The vertical singlet–triplet gap of BH₂⁻, by partitioning

BH₂⁻ lies in the yz plane, with z pointing from B along the bisector of its two equal bonds. It has B–H = 1.23 Å and ∠HBH = 127°. Ĥ is the Coulomb Hamiltonian of 6 electrons (2 more are frozen) in 6 orbitals: 2a₁² 1b₂² 3a₁¹ 1b₁¹ of Hartree–Fock (ROHF) in aug-cc-pVDZ, and the 2 virtual combinations closest to the STO-3G space. Its rounded integrals define a finite-basis problem, not the continuum one. Energies are in mEh, with totals counted from E(ROHF) = −25.736 Eh. The spin-averaged Fock levels are 2a₁ −412 (52% on H), 1b₂ −259 (58% on H), 3a₁ 120 (96% on B), 1b₁ 147, 4a₁ 815 (56% on B) and 2b₂ 932 (58% on B). Percentages are uncertified weights of orbitals on sets of like atoms and, below, of vectors in excitations i → a of the ROHF determinant (only the largest are listed). The active orbitals are then relaxed to minimize the mean energy of the two states below (CASSCF), and keep their names.

Bound G = E(triplet) − E(singlet) between the lowest states of each spin in these orbitals (labels in C₂v), from growing sets of perturbatively selected configurations. Bounds are rounded outwards. Widths are taken from the printed bounds; other table entries, intermediate steps and diagnostics use unrounded values.

As an exception, the bounds on G come from the printed bounds on the two energies. The Ritz bound U is rounded up.

Each set starts from the heaviest configuration in its spin's lowest state, as found by an untimed diagonalization. The kept configurations give a Ritz bound U, with residual r. Replacing Ĥ's block among the others by anything smaller gives a lower bound, as a small Schur complement. Two choices are a flat floor q, and a scaled diagonal U + κ(D − U), with D each configuration's mean energy. The best q and κ are found from that whole block, and proved by Cholesky factorizations. For small r, the scaled bound is usually about U − e₂/κ, where e₂ = Σr²/(D − U) is the second-order correction.

The singlet (56 ¹A₁ states) starts from 1b₁ → 3a₁. Its largest second-order terms are 12.8 (3a₁ → 1b₁), 8.32 (2a₁ 1b₂ 1b₁ → 3a₁ 4a₁ 2b₂) and 4.90 (1b₂² 1b₁ → 3a₁ 2b₂²). With a residual norm of 217.85 and q = 73, the flat bound is 52.69 − √(20.31² + 217.85²) ≈ −166.2.
kept | ms | U | ‖r‖ | q | flat bound | e₂ | κ | scaled bound | state that limits κ
1 | 7 | 32.4 | 218 | 73 | −166.2 | 44.4 | 0.28 | −65.6 | 90% 3a₁ → 1b₁
2 | 5 | 21.2 | 210 | 431 | −67.4 | 27.4 | 0.65 | −19.8 | 22% 2a₁ → 1b₁
5 | 5 | 8.8 | 166 | 432 | −55.0 | 17.5 | 0.66 | −18.1 | 22% 2a₁ → 1b₁
10 | 5 | −2.1 | 97.9 | 445 | −28.2 | 6.23 | 0.66 | −11.8 | 20% 1b₂² → 1b₁ 4a₁
16 | 6 | −6.2 | 64.9 | 637 | −16.1 | 2.44 | 0.71 | −10.4 | 21% 1b₂² → 1b₁ 4a₁
25 | 6 | −8.35 | 32.2 | 650 | −10.00 | 0.432 | 0.79 | −8.91 | 35% 2a₁² → 1b₁ 4a₁
With 16 kept, the scaled bound is 1.6 under the uncertified −8.790, and the flat one 7.3. Plain U − e₂ is no bound: with 2 kept it gives −6.2, above that −8.790.

The triplet (51 ³B₁ states) starts from ROHF's occupations. Its largest second-order terms are 9.05 (2a₁ 1b₂ → 4a₁ 2b₂), 4.92 (1b₂² → 2b₂²) and 4.36 (2a₁² → 4a₁²). With a residual norm of 208.62 and q = 355, the flat bound is 180.34 − √(174.66² + 208.62²) ≈ −91.8.
kept | ms | U | ‖r‖ | q | flat bound | e₂ | κ | scaled bound | state that limits κ
1 | 5 | 5.7 | 209 | 355 | −91.8 | 28.3 | 0.63 | −37.3 | 25% 2a₁ → 4a₁
10 | 5 | −2.0 | 190 | 356 | −95.7 | 23.6 | 0.65 | −39.2 | 30% 2a₁ → 4a₁
11 | 5 | −8.0 | 158 | 356 | −76.2 | 15.9 | 0.66 | −32.9 | 31% 2a₁ → 4a₁
12 | 5 | −13.1 | 126 | 356 | −55.9 | 10.7 | 0.66 | −29.5 | 32% 2a₁ → 4a₁
16 | 6 | −19.0 | 86.9 | 357 | −39.3 | 5.19 | 0.69 | −26.7 | 53% 2a₁ → 3a₁
23 | 10 | −22.4 | 53.2 | 361 | −30.6 | 2.18 | 0.72 | −25.6 | 60% 2a₁ → 3a₁
With 16 kept, the scaled bound is 1.9 under the uncertified −24.762, and the flat one 15. Plain U − e₂ is no bound: with 1 kept it gives −22.6, above that −24.762.

Factorizations show that no other symmetry of either spin in this space falls below its bound. Row by row, with the better lower bound, G lies in [−69.7, 71.3], [−60.4, 17.8], [−41.7, 10.1], [−27.4, −1.3], [−20.5, −8.6] and [−17.25, −13.49]. The last is [−0.47, −0.36] eV, with a width of 24% of the uncertified |G| = 15.97 mEh. In this space the triplet is lower, as row 4 is the first to show.

Varying ∠HBH, with new orbitals and about 45% kept:
∠HBH | singlet | energy | triplet | energy | G
90° | ¹A₁, 93% 1b₁ → 3a₁ | [−11.06, −10.61] | ³B₁, 98% ROHF's occupations | [−3.7, −0.5] | [6.91, 10.56]
110° | ¹A₁, 92% 1b₁ → 3a₁ | [−15.48, −15.14] | ³B₁, 98% ROHF's occupations | [−21.3, −18.1] | [−6.16, −2.62]
127° | ¹A₁, 90% 1b₁ → 3a₁ | [−8.91, −8.35] | ³B₁, 98% ROHF's occupations | [−25.6, −22.4] | [−17.25, −13.49]
150° | ¹B₁, 98% ROHF's occupations | [5.1, 6.5] | ³B₁, 97% ROHF's occupations | [−19.2, −17.3] | [−25.7, −22.4]
170° | ¹B₁, 98% ROHF's occupations | [13.91, 14.56] | ³B₁, 97% ROHF's occupations | [−12.43, −11.63] | [−26.99, −25.54]

So G falls at each step up to 150°, and it has opposite signs at 90° and 110°.